Ground-state bootstrap of a Kerr oscillator and one linear mode with one- and two-photon driving

Bosonic modes a and b have, with no cut-off on the number of quanta,
  H = a†²a² − 4a†a − (a†² + a²) + b†b + (b† + b) + 0.25(a†²b + b†a²).
Bound its lowest eigenvalue E₀ on both sides.

Bounds, including derived ones, are rounded outwards (lower ones down, upper ones up). Widths and growth factors come from the printed numbers, and keep two significant digits.

Means are taken in a ground state, averaged over a → −a and complex conjugation, so they are real. The equations of motion are
  [a, H] = 2a†a² + 0.5a†b − 2a† − 4a
  [b, H] = 0.25a² + b + 1
Stationarity, ⟨[O, H]⟩ = 0, gives
  O = b: 0.25⟨a²⟩ + ⟨b⟩ + 1 = 0
  O = a²: 4⟨a†a³⟩ + ⟨a†ab⟩ − 6⟨a²⟩ − 4⟨a†a⟩ + 0.5⟨b⟩ − 2 = 0
  O = b²: 0.5⟨a²b⟩ + 2⟨b²⟩ + 2⟨b⟩ = 0
  O = b†a²: 4⟨a†b†a³⟩ − 0.25⟨a†²a²⟩ + ⟨a†b†ab⟩ − 7⟨b†a²⟩ − 4⟨a†ab⟩ − ⟨a²⟩ + 0.5⟨b†b⟩ − 2⟨b⟩ = 0
No operator lowers the ground energy, so ⟨O†[H, O]⟩ ≥ 0:
  O = a: −2⟨a†²a²⟩ − 0.5⟨b†a²⟩ + 2⟨a²⟩ + 4⟨a†a⟩ ≥ 0
  O = a†: 2⟨a†²a²⟩ + 0.5⟨b†a²⟩ − 2⟨a²⟩ − 4 ≥ 0
  O = b: −0.25⟨b†a²⟩ − ⟨b†b⟩ − ⟨b⟩ ≥ 0
  O = b†: 0.25⟨b†a²⟩ + ⟨b†b⟩ + ⟨b⟩ + 1 ≥ 0
  O = a†a: −⟨b†a²⟩ + 4⟨a²⟩ ≥ 0
  O = a†b: 2⟨a†²b†a²b⟩ − 0.25⟨a†b†a³⟩ + 0.5⟨b†²a²b⟩ − 2⟨b†a²b⟩ − ⟨a†b†ab⟩ − 0.25⟨b†a²⟩ − ⟨a†ab⟩ − 5⟨b†b⟩ − ⟨b⟩ ≥ 0

For a short certificate, H equals −13.1 + v†Gv, where the positive pivots of G's Gaussian elimination show that it is a sum of squares:
  v = (a², b, a†a, b†, a†², 1), G = [0.28122, 0.2421, 0.1744, −0.02883, 0, −1.179; 0.2421, 0.992535, 0.0436, 0, 0.02883, 0.757; 0.1744, 0.0436, 0.6639, −0.0436, −0.1744, −2.44171; −0.02883, 0, −0.0436, 0.007465, 0.0079, 0.243; 0, 0.02883, −0.1744, 0.0079, 0.05488, 0.5278; −1.179, 0.757, −2.44171, 0.243, 0.5278, 12.982775], pivots ≈ 0.28, 0.78, 0.54, 0.0028, 1.2×10⁻⁴, 0.034
So E₀ ≥ −13.1.

By themselves, squares O†O with O above weight 2 add nothing, since their leading terms can't cancel. They count in the rows that impose both ⟨O†O⟩ ≥ 0 and ⟨O†[H, O]⟩ ≥ 0. The weights are 1 for a and 2 for b. The table has the least and greatest ⟨H⟩ that the constraints allow, for all O up to a weight, from exactly checked semidefinite duals. The width between them is relative to 0.504, the best upper bound's gain over the best coherent state, whose energy is about −12.267.

constraints | free moments | lower | upper | width | seconds
squares only | 11 | −13.061 | none | — | 0.02
both, weight 2 | 10 | −13.061 | −4.683 | 17 | 0.05
both, weight 3 | 25 | −12.972 | −5.844 | 14 | 0.3
both, weight 4 | 40 | −12.7744 | −12.7698 | 0.0091 | 0.3
both, weight 5 | 70 | −12.77125414 | −12.77088 | 7.4×10⁻⁴ | 2
both, weight 6 | 98 | −12.771253878 | −12.77095 | 6.0×10⁻⁴ | 10
both, weight 7 | 147 | −12.771253878 | −12.771253877 | 2.0×10⁻⁹ | 54

A trial state with 30 oscillator states a mode gives E₀ ≤ −12.771253877. With constraints left out at weight 4, each bound's distance from the opposite end of the best interval, [−12.771253878, −12.771253877], grows by the factor in brackets:

restriction | lower | upper
O above weight 2 only annihilates | −12.937 (×53) | −10.282 (×1700)
O above weight 2 has at most one creation operator | −12.830 (×19) | −12.759 (×8.4)
no O above weight 2 mixes modes | −13.054 (×90) | −4.684 (×5600)
⟨O†[H, O]⟩ ≥ 0 only to weight 3, stationarity kept | −12.786 (×4.7) | −12.541 (×160)
⟨O†O⟩ only to weight 3 | −12.832 (×19) | −12.579 (×130)

With ⟨H⟩ at most the trial state's energy, the constraints bound other means, beside uncertified values.

mean of | certified at weight 4 | an optimum with squares only
a†a | [3.641, 3.663] | 3.68
b†b | [3.3559, 3.3604] | 3.33
a†²a² | [11.817, 11.912] | 11.57
a†² + a² | [6.6532, 6.6629] | 6.59
a†b†ab | [12.105, 12.179] | not fixed

The best coherent state, rounded to a = 1.9 and b = −1.9, gives E₀ ≤ −12.247. The ratio ⟨a†²a²⟩/⟨a†a⟩² is in [0.880, 0.899], so the number distribution is narrower than Poisson's. The covariance of a†a and b†b is negative, in [−0.21, −0.03].